Proving Temple's hypothesis for ¹Σ⁺, ³Σ⁺ and ³Π in NeHe¹⁰⁺ at R = 0.3 bohr

Two electrons move in the continuum around fixed nuclei: Ne and He are a distance R apart, where R = 0.3. In atomic units Ĥ = h₁ + h₂ + 1/r₁₂, with h = −∇²/2 − 10/r_Ne − 2/r_He. Energies omit the nuclear repulsion, 20/0.3 ≈ 66.667. The point group is C∞v, of whose rotations about the z axis only multiples of 45° are used to sort the states. In each of the sectors ¹Σ⁺ (totally symmetric), ³Σ⁺ and ³Π (transforming like x), the levels are E₀ ≤ E₁ ≤ …, with each multiplet counted once. How much repulsion must a bound on E₁ keep for Temple's inequality to bound E₀?

Bounds are rounded outwards (lower ones and ρ down, upper ones up). Gaps and widths come from the printed numbers, and the gaps are rounded up.

For a normalized ψ of K symmetrized correlated Gaussians, λ = ⟨Ĥ⟩ is an upper bound and r = (Ĥ − λ)ψ is the residual. If λ < ρ ≤ E₁, then (Ĥ − E₀)(Ĥ − ρ) ≥ 0, which gives Temple's E₀ ≥ λ − ‖r‖²/(ρ − λ). Even with half its kinetic energy, h is certified to stay above −108. So with T the electrons' kinetic energy and any s > 0, Ĥ + c ≥ (T + s)/2 for c = 216 + s/2. Dividing the product by Ĥ + c discounts the residual's short wavelengths, and gives the weighted bound E₀ ≥ λ − μ(ρ + c)/(ρ − λ) for a certified μ ≥ 2⟨r|(T + s)⁻¹|r⟩. Both norms are rounded up far enough to cover the rounding of λ.

The states of h below −3.8 are counted by the eigenvalues above 1 of its Birman–Schwinger kernel. Expanding that in 1300 Sturmians, with a bound on the rest, shows that eigenvalue number 31 is at most 0.882, so there are only 30: 10×σ + 6×π + 3×δ + φ. Gaussian orbitals |i⟩ approximate those, and 3×π + 5×σ + δ more, marked °, allow for correlation. Bounds on their residuals prove h ≥ Σ eᵢ|i⟩⟨i| − 3.8(1 − P), where P projects on all 43. These are the main ones used below, with their radius about the centre of charge, their mean inverse distance from each kind of centre (which shows where they sit) and their e:

orbital | √⟨r²⟩ | ⟨1/r_Ne⟩ | ⟨1/r_He⟩ | e
1σ | 0.177 | 10.00 | 3.42 | −56.720
2σ | 0.443 | 3.08 | 4.11 | −19.599
1π | 0.492 | 2.74 | 2.24 | −16.755
3σ | 0.605 | 2.66 | 1.65 | −15.679
4σ | 1.1 | 1.34 | 1.57 | −8.374
2π | 0.93 | 1.34 | 1.38 | −8.063
3π | 1.2 | 1.26 | 1.11 | −7.633
6σ | 1.3 | 1.22 | 0.90 | −7.273
7σ | 2.0 | 0.75 | 0.84 | −4.645
4π | 1.9 | 0.75 | 0.77 | −4.525
10σ | 2.3 | 0.70 | 0.56 | −4.186
7π° | 1.2 | 2.02 | 1.63 | −0.916
11σ° | 1.1 | 2.15 | 3.23 | −0.803
12σ° | 1.1 | 2.46 | 1.64 | −0.342
8π° | 0.69 | 3.10 | 2.99 | 1.497
14σ° | 0.31 | 7.12 | 4.28 | 30.077
15σ° | 0.27 | 17.11 | 3.20 | 46.707

Without repulsion a configuration has its bare energy, the sum of its e. A state with an electron outside P is only known to lie above −56.720 − 3.8 = −60.520, a ceiling on every bound from these orbitals. Bazley's projection restores part of the repulsion: by Cauchy–Schwarz, 1/r₁₂ is at least the operator that is (Q r₁₂ Q)⁻¹ on a set Q of configurations and 0 elsewhere, so that replacement lowers every level. A bound is set either by an eigenvalue of the matrix inside Q or by something left outside. Q starts from the lowest two configurations. Each later step adds the lowest one outside if that holds the bound down, and otherwise the one that gains most at that step. The first few give a certificate: with their bare energies D on a diagonal and a rounded matrix M ≥ Q r₁₂ Q, completing squares in D + M⁻¹ − x leaves as many negative ones as there are eigenvalues below x. That is done with the exact M⁻¹ and shown rounded, without terms under 0.0005, and rounding M and x can leave it a little below the table's row for the same configurations. The conclusions use each table's last row, and not these short certificates. Each table also shows how far below λ the two bounds on E₀ fall with that ρ, rounded up.

¹Σ⁺ has 15·16/2 (σ⊗σ) + 9·10/2 (π⊗π) + 4·5/2 (δ⊗δ) + 1·2/2 (φ⊗φ) = 176 configurations. With K = 128 (8.8 s), λ = −107.3237992, ‖r‖² = 51.0, s = 50, c = 241 and μ = 1.03×10⁻⁵.

added to Q | its bare energy | ρ set by | ρ | ρ − λ | Temple gap | weighted gap
nothing |  | 1σ 2σ | −76.32 | 31.0037992 | 1.65 | 0.0000548
(1σ)² | −56.720 − 56.720 = −113.440 | 1σ 2σ | −76.32 | 31.0037992 | 1.65 | 0.0000548
1σ 2σ | −56.720 − 19.599 = −76.319 | Q's matrix | −73.99 | 33.3337992 | 1.53 | 0.0000517
1σ 4σ | −56.720 − 8.374 = −65.094 | Q's matrix | −73.91 | 33.4137992 | 1.53 | 0.0000516
1σ 11σ° | −56.720 − 0.803 = −57.523 | Q's matrix | −73.84 | 33.4837992 | 1.53 | 0.0000515
1σ 14σ° | −56.720 + 30.077 = −26.643 | Q's matrix | −73.77 | 33.5537992 | 1.52 | 0.0000514
1σ 7σ | −56.720 − 4.645 = −61.365 | Q's matrix | −73.68 | 33.6437992 | 1.52 | 0.0000513
all 176 |  | Q's matrix | −73.44 | 33.8837992 | 1.51 | 0.0000510

Dropping the repulsion already gives ρ > λ. For the first three, with x = −73.909:

rows of M | rows of M⁻¹, to four decimals | diagonal of D + M⁻¹ − x
0.219  −0.037  −0.014 | 4.6459  0.4277  0.1163 | −34.8851
−0.037  0.437  −0.129 | 0.4277  2.4152  0.3071 | 0.0052
−0.014  −0.129  1.034 | 0.1163  0.3071  1.0070 | 9.8220

The quadratic form is about −34.885(v₁ − 0.012v₂ − 0.003v₃)² + 9.822(v₃ + 0.031v₂)² + 0.0007v₂². Outside Q nothing is below 1σ 3σ at −72.399, so E₁ ≥ −73.909.

³Σ⁺ has 15·14/2 (σ⊗σ) + 9·8/2 (π⊗π) + 4·3/2 (δ⊗δ) = 147 configurations. With K = 256 (31 s), λ = −73.84434, ‖r‖² = 40.6, s = 50, c = 241 and μ = 3.26×10⁻⁵.

added to Q | its bare energy | ρ set by | ρ | ρ − λ | Temple gap | weighted gap
nothing |  | 1σ 3σ | −72.40 | 1.44434 | 28.2 | 0.00381
1σ 2σ | −56.720 − 19.599 = −76.319 | 1σ 3σ | −72.40 | 1.44434 | 28.2 | 0.00381
1σ 3σ | −56.720 − 15.679 = −72.399 | Q's matrix | −70.65 | 3.19434 | 12.8 | 0.00174
1σ 6σ | −56.720 − 7.273 = −63.993 | Q's matrix | −70.59 | 3.25434 | 12.5 | 0.00171
1σ 12σ° | −56.720 − 0.342 = −57.062 | Q's matrix | −70.55 | 3.29434 | 12.4 | 0.00169
1σ 10σ | −56.720 − 4.186 = −60.906 | Q's matrix | −70.50 | 3.34434 | 12.2 | 0.00167
1σ 15σ° | −56.720 + 46.707 = −10.013 | Q's matrix | −70.48 | 3.36434 | 12.1 | 0.00166
all 147 |  | Q's matrix | −70.39 | 3.45434 | 11.8 | 0.00162

Dropping the repulsion already gives ρ > λ. For the first three, with x = −70.591:

rows of M | rows of M⁻¹, to four decimals | diagonal of D + M⁻¹ − x
0.472  −0.030  −0.005 | 2.1264  0.1178  0.0244 | −3.6016
−0.030  0.575  −0.161 | 0.1178  1.8127  0.2407 | 0.0047
−0.005  −0.161  1.215 | 0.0244  0.2407  0.8550 | 7.4530

The quadratic form is about 7.453(v₃ + 0.003v₁ + 0.032v₂)² − 3.602(v₁ − 0.032v₂)² + 0.0007v₂². Outside Q nothing is below 1σ 4σ at −65.094, so E₁ ≥ −70.591, against the table's −70.59.

³Π has 15·9 (σ⊗π) + 9·4 (π⊗δ) + 4·1 (δ⊗φ) = 175 configurations. With K = 128 (13 s), λ = −71.09185, ‖r‖² = 65.8, s = 50, c = 241 and μ = 0.000134. This ψ also reaches ³Φ, which Bazley's bound puts above −60.532.

added to Q | its bare energy | ρ set by | ρ | ρ − λ | Temple gap | weighted gap
nothing |  | 1σ 2π | −64.79 | 6.30185 | 10.5 | 0.00375
1σ 1π | −56.720 − 16.755 = −73.475 | 1σ 2π | −64.79 | 6.30185 | 10.5 | 0.00375
1σ 2π | −56.720 − 8.063 = −64.783 | 1σ 3π | −64.36 | 6.73185 | 9.78 | 0.00352
1σ 3π | −56.720 − 7.633 = −64.353 | Q's matrix | −63.67 | 7.42185 | 8.87 | 0.00321
1σ 4π | −56.720 − 4.525 = −61.245 | Q's matrix | −63.62 | 7.47185 | 8.81 | 0.00319
1σ 8π° | −56.720 + 1.497 = −55.223 | Q's matrix | −63.57 | 7.52185 | 8.75 | 0.00317
1σ 7π° | −56.720 − 0.916 = −57.636 | Q's matrix | −63.56 | 7.53185 | 8.74 | 0.00316
all 175 |  | Q's matrix | −63.54 | 7.55185 | 8.72 | 0.00315

Dropping the repulsion already gives ρ > λ. For the first three, with x = −63.663:

rows of M | rows of M⁻¹, to four decimals | diagonal of D + M⁻¹ − x
0.494  −0.039  −0.139 | 2.1047  0.0797  0.2632 | −7.7073
−0.039  0.894  0.041 | 0.0797  1.1235  −0.0318 | 0.0035
−0.139  0.041  1.099 | 0.2632  −0.0318  0.9444 | 0.2544

The quadratic form is about −7.707(v₁ − 0.010v₂ − 0.034v₃)² + 0.263(v₃ − 0.111v₂)² + 0.0011v₂². Outside Q nothing is below 1σ 4π at −61.245, so E₁ ≥ −63.663.

Below, E₀ is enclosed by λ and the smallest gap. Separate Ritz calculations bound E₁ from above. The width of E₀'s enclosure is given relative to the ionization energy (the ion's ground energy, from a separate trial function, less this level's upper bound: −56.714 + 107.323 = 50.609 for ¹Σ⁺, −56.714 + 73.844 = 17.130 for ³Σ⁺, −56.714 + 71.091 = 14.377 for ³Π).

sector | leading configurations of E₀ → E₁ (uncertified) | E₀ | width | E₁ | E₁ − E₀
¹Σ⁺ | (1σ)² (over 99%) → 1σ 2σ (99%) | [−107.3238502, −107.3237992] | 0.00010% | [−73.44, −73.304] | [33.883, 34.020]
³Σ⁺ | 1σ 2σ (over 99%) → 1σ 3σ (99%) | [−73.84596, −73.84434] | 0.0095% | [−70.39, −70.363] | [3.454, 3.483]
³Π | 1σ 1π (over 99%) → 1σ 2π (98%) | [−71.09500, −71.09185] | 0.022% | [−63.54, −63.487] | [7.551, 7.608]

The second Ritz value of ψ's Gaussians, −72.531 in ¹Σ⁺ and −63.103 in ³Π, is above E₁ and would be a false ρ. The lowest triplet is ³Σ⁺, as the same methods give ³Π ≥ −71.09500, ³Δ ≥ −63.351, ³Φ ≥ −60.532 and at least −60.520 in every other sector.